Bounds on the magnetization curve of the spin-1 Heisenberg antiferromagnet on the plaquette square lattice, J = (1, 3/4)

Spins 1 sit on the infinite plaquette square lattice. Its 2D cell has four sites (A1 to A4), and A2(0,−1) is A2 shifted by (0,−1) cells. Each cell's eight bonds form two symmetry classes:
class 1, J₁ = 1: A1–A2, A1–A4, A2–A3, A3–A4 (making squares)
class 2, J₂ = 3/4: A1–A2(0,−1), A1–A4(−1,0), A2–A3(−1,0), A3–A4(0,1) (making squares)
H = Σ J Sᵢ·Sⱼ − h Σ Sᶻᵢ counts each bond once, with ħ = 1. Bound the ground-state energy per site e at every h ≥ 0, and the field h* at which all spins become polarized.

Decimal bounds and ranges are rounded outwards (lower ends down, upper ends up). Gaps come from the rounded bounds.

Let c₁, c₂ be the mean of ⟨S·S⟩ over each class, and m that of ⟨Sᶻ⟩. Then e = c₁ + (3/4)c₂ − hm. A piece with total spin T has Tᶻ ≤ T, so any rising line under its levels, plotted against T, is an operator inequality in Tᶻ. Averaged over the piece's symmetry copies, it holds for these means in any state. S₁, S₂, … are a piece's spins as listed, and a sum of spins shares its letter with its quantum number.

The bond A1–A2 has levels −2, −1, 1 at T = 0, 1, 2, so c₁ ≥ max[−2, 2m − 2, 4m − 3].
The bond A1–A2(0,−1) likewise gives c₂ ≥ max[−2, 2m − 2, 4m − 3].
(a) On the square {A1, A3(−1,0), A2, A4(−1,0)} (opposite corners first), K = S₁+S₂, L = S₃+S₄ and T = K+L give K·L = (1/2)T(T+1) − (1/2)L(L+1) − (1/2)K(K+1). Its lowest level for each T is −6, −5, −3, 0, 4 at T = 0, 1, 2, 3, 4, and Tᶻ averages to 4m. So
  2c₁ + 2c₂ ≥ max[−6, 4m − 6, 8m − 7, 12m − 9, 16m − 12].
(b) On the four-arm star {A1, A2, A4, A2(0,−1), A4(−1,0)}, K = S₂+S₃+S₄+S₅ and T = S₁+K give S₁·K = (1/2)T(T+1) − (1/2)K(K+1) − 1. Its lowest level for each T is −2, −3, −4, −5, −1, 4 at T = 0, 1, 2, 3, 4, 5, and Tᶻ averages to 5m. So
  2c₁ + 2c₂ ≥ max[−5, 20m − 17, 25m − 21].
(c) The square {A1, A3, A2, A4} (opposite corners first) has the levels of (a), and Tᶻ averages to 4m. So
  4c₁ ≥ max[−6, 4m − 6, 8m − 7, 12m − 9, 16m − 12].

Minimizing e under these, with c₁ ≤ 1, c₂ ≤ 1 and |m| ≤ 1, gives a broken line:
h | optimal c₁, c₂ | optimal m | e ≥
0 to 1/4 | −3/2, −1 | 0 | −9/4
1/4 to 7/2 | −5/4, −5/4 | 1/4 | −35/16 − (1/4)h
7/2 to 21/4 | −3/4, −3/4 | 1/2 | −21/16 − (1/2)h
21/4 to 7 | 0, 0 | 3/4 | −(3/4)h
above 7 | 1, 1 | 1 | 7/4 − h
As e is concave in h, and its slope is at least −1, only the corners need proof, each by a positive combination of the inequalities:
  h = 0: e = (3/4)(c₁ + c₂) + (1/4)c₁ ≥ −15/8 − 3/8 = −9/4
  h = 1/4: e = (3/4)(c₁ + c₂) + (1/4)(c₁ − m) ≥ −15/8 − 3/8 = −9/4
  h = 7/2: e = (3/4)(c₁ + c₂ − 4m) + (1/4)(c₁ − 2m) ≥ −21/8 − 7/16 = −49/16
  h = 21/4: e = (3/4)(c₁ + c₂ − 6m) + (1/4)(c₁ − 3m) ≥ −27/8 − 9/16 = −63/16
  h = 7: e = (c₁ − 4m) + (3/4)(c₂ − 4m) ≥ −3 − 9/4 = −21/4

Trial states give upper bounds. In the cone state the spins have azimuth 0° at A1, 180° at A2, 0° at A3, 180° at A4 in every cell, and one polar angle θ. So e ≤ −(7/4) sin²θ + (7/4) cos²θ − h cos θ, which is least at cos θ = (1/7)h, up to 1.
State 1 has A1 and A3 down and the rest up: c₁ = −1, c₂ = −1 and m = 0, so e ≤ −7/4.
State 2 has all spins up: c₁ = 1, c₂ = 1 and m = 1, so e ≤ 7/4 − h.

The pieces are added one at a time below. Gaps are relative to 1.750, the size of the trial energy at h = 0. The last column is what the inequalities allow once e is at most the trial energy, before that is rounded.
h | e ≥ from bonds | with (a) | with (b) | with (c) | e ≤ | gap | m over its saturated value
0 | −3.500 | −2.750 | −2.375 | −2.250 | −1.750 (state 1) | 29% | ≤ 0.38
1 | −3.500 | −2.750 | −2.500 | −2.438 | −1.821 (cone) | 35% | ≤ 0.50
2 | −3.500 | −2.750 | −2.750 | −2.688 | −2.035 (cone) | 37% | ≤ 0.59
3 | −3.500 | −3.000 | −3.000 | −2.938 | −2.392 (cone) | 31% | 0.05 to 0.69
4 | −3.750 | −3.375 | −3.375 | −3.313 | −2.892 (cone) | 24% | 0.17 to 0.79
5 | −4.250 | −3.875 | −3.875 | −3.813 | −3.535 (cone) | 16% | 0.31 to 0.86
6 | −4.750 | −4.500 | −4.500 | −4.500 | −4.321 (cone) | 10% | 0.51 to 0.93

Above h = 7 the lower bound equals the polarized state's energy, so h* ≤ 7. The cone is lower than that state up to h = 7. So h* = 7 exactly.